Freezing one spin at a time: a lower bound for a 12-site piece of the triangular lattice in the attractive Hubbard model

The sites, with one orbital each, lie on a triangular grid:

   1   2   3       4   5
 6   7   8       9  10
          11  12

The 17 nearest-neighbour bonds are 1–2–3, 4–5, 6–7–8, 9–10, 11–12, 1–6, 1–7, 2–7, 2–8, 3–8, 4–9, 4–10, 5–10, 8–11 and 9–12. The Hamiltonian is H = −t Σ hᵢⱼ + U Σ nᵢ↑nᵢ↓, where hᵢⱼ = Σσ (c†ᵢσ cⱼσ + h.c.) hops along a bond. Here t = −1 and U = −4, so energies are in units of |t|.

We bound E₀, the lowest energy of this finite lattice model with eight electrons, from below using only 12×12 matrices.

Bounds are rounded outwards (lower ones down, upper ones up), unless marked “about”. Gaps and percentages come from the printed numbers.

The one-electron levels are −2.054, −1.795, −1.698, −1 (twice), −0.593, −0.503, 0.153, 1.054, 1.536, 2.655 and 3.244, so eight free electrons leave an open shell, with two in the two orbitals at −1. Minimizing the one-body part and the interaction separately gives about −29.09. From above, the best determinant found gives −21.373 and a Lanczos vector of spin 0 over 245,025 determinants gives E₀ ≤ −22.577, a correlation energy of 1.204.

Every multiplet has a state with four electrons of each spin. Write H = H↑ + H↓, where H↑ has the up spins' one-body terms and half of the interaction. The down electrons don't move in H↑ (a Falicov–Kimball model), so its minimum is found by freezing them on four sites, lowering those by 2, and filling the lowest four levels. H↓ has the same minimum. There are 495 patterns, in 375 symmetry classes, and all were bounded in interval arithmetic in 0.02 s. These are the lowest eight and the highest two. A bond is cut if just one of its ends holds a frozen electron.

frozen on | equivalent patterns | bonds cut | moving electrons there | energy ≥
{2, 4, 8, 10} | 1 | 10 | 3.04 | −11.7798
{2, 4, 7, 10} | 1 | 10 | 3.03 | −11.6519
{2, 4, 8, 9} | 2 | 10 | 3.04 | −11.6166
{1, 7, 8, 9} | 1 | 10 | 3.07 | −11.5875
{2, 4, 8, 12} | 2 | 11 | 3.09 | −11.5722
{1, 4, 8, 10} | 1 | 11 | 3.06 | −11.5454
{1, 4, 7, 10} | 1 | 9 | 3.04 | −11.5400
{1, 2, 8, 9} | 1 | 10 | 3.10 | −11.5340
{4, 5, 11, 12} | 2 | 5 | 2.86 | −10.4714
{4, 5, 9, 12} | 2 | 4 | 2.69 | −10.4245

With {2, 4, 8, 10} frozen, the filled levels are −3.346, −3, −2.791 and −2.642, and the next is −1.156. Before rounding, the filled levels add up to the table's first energy, so E₀ ≥ 2×(−11.7798) = −23.5596. That closes 85% of the distance from −29.09 to the upper bound and leaves 82% of the correlation energy.

Nothing yet makes the frozen and the moving electrons share one density, as the two spins do at Sᶻ = 0 in any multiplet. Adding Σ wᵢ(nᵢ↑ − nᵢ↓) to H↑ and subtracting it from H↓ leaves H unchanged, and keeps the halves mirror images. A moving electron now pays wᵢ and a frozen one −wᵢ. The table gives mean densities per spin and site for the pattern above, each rounded on its own, and tuned values of w, with w₁ = 0.

equivalent sites | frozen | moving | trial state | w
1 | 0 | 0.07 | 0.21 | 0
2 | 1 | 0.76 | 0.58 | −0.27
3 | 0 | 0.15 | 0.13 | 0.46
4, 10 | 1 | 0.78 | 0.59 | −0.45
5 | 0 | 0.16 | 0.17 | −0.01
6 | 0 | 0.04 | 0.09 | 0.46
7 | 0 | 0.17 | 0.39 | −0.22
8 | 1 | 0.72 | 0.51 | −0.27
9 | 0 | 0.23 | 0.41 | −0.28
11 | 0 | 0.09 | 0.14 | −0.02
12 | 0 | 0.05 | 0.18 | 0.07

lowest patterns now | bonds cut | filled levels' sum ≥ | Σw over the pattern | energy ≥
{1, 7, 9, 11} | 10 | −12.0094 | −0.52 | −11.4894
{3, 6, 8, 9} | 9 | −11.1188 | 0.37 | −11.4888
{2, 5, 8, 12} | 10 | −11.9686 | −0.48 | −11.4886
{1, 6, 7, 11} | 5 | −11.2680 | 0.22 | −11.4880
{2, 4, 8, 10} | 10 | −12.9279 | −1.44 | −11.4879
{2, 3, 6, 9} | 9 | −11.1167 | 0.37 | −11.4867

So E₀ ≥ 2×(−11.4894) = −22.9788, and the gap shrinks by 59%, to 33% of the correlation energy. For other U and electron numbers N the same steps give:

U | N | a lowest pattern at w = 0 | bonds cut | E₀ ≥ | with tuned w | E₀ ≤ (determinant)
0.5 | 8 | {3, 5, 6, 11} | 8 | −12.758 | −12.608 | −12.484
2 | 8 | {3, 5, 6, 11} | 8 | −12.034 | −11.567 | −10.771
4 | 8 | {3, 4, 5, 6} | 7 | −11.519 | −10.958 | −9.384
8 | 8 | {4, 5, 6, 10} | 4 | −11.161 | −10.632 | −8.526
16 | 8 | {4, 5, 6, 10} | 4 | −10.955 | −10.471 | −8.489
−4 | 2 | {8} | 4 | −6.258 | −5.972 | −5.604
−4 | 4 | {2, 8} | 6 | −12.263 | −11.801 | −11.051
−4 | 6 | {2, 8, 9} | 9 | −18.199 | −17.535 | −16.372
−4 | 10 | {2, 4, 8, 10, 12} | 12 | −28.552 | −28.020 | −26.143
−4 | 12 | {1, 4, 7, 8, 10, 12} | 13 | −33.464 | −32.863 | −30.878
−4 | 14 | {1, 3, 4, 7, 8, 10, 12} | 13 | −37.908 | −37.520 | −35.311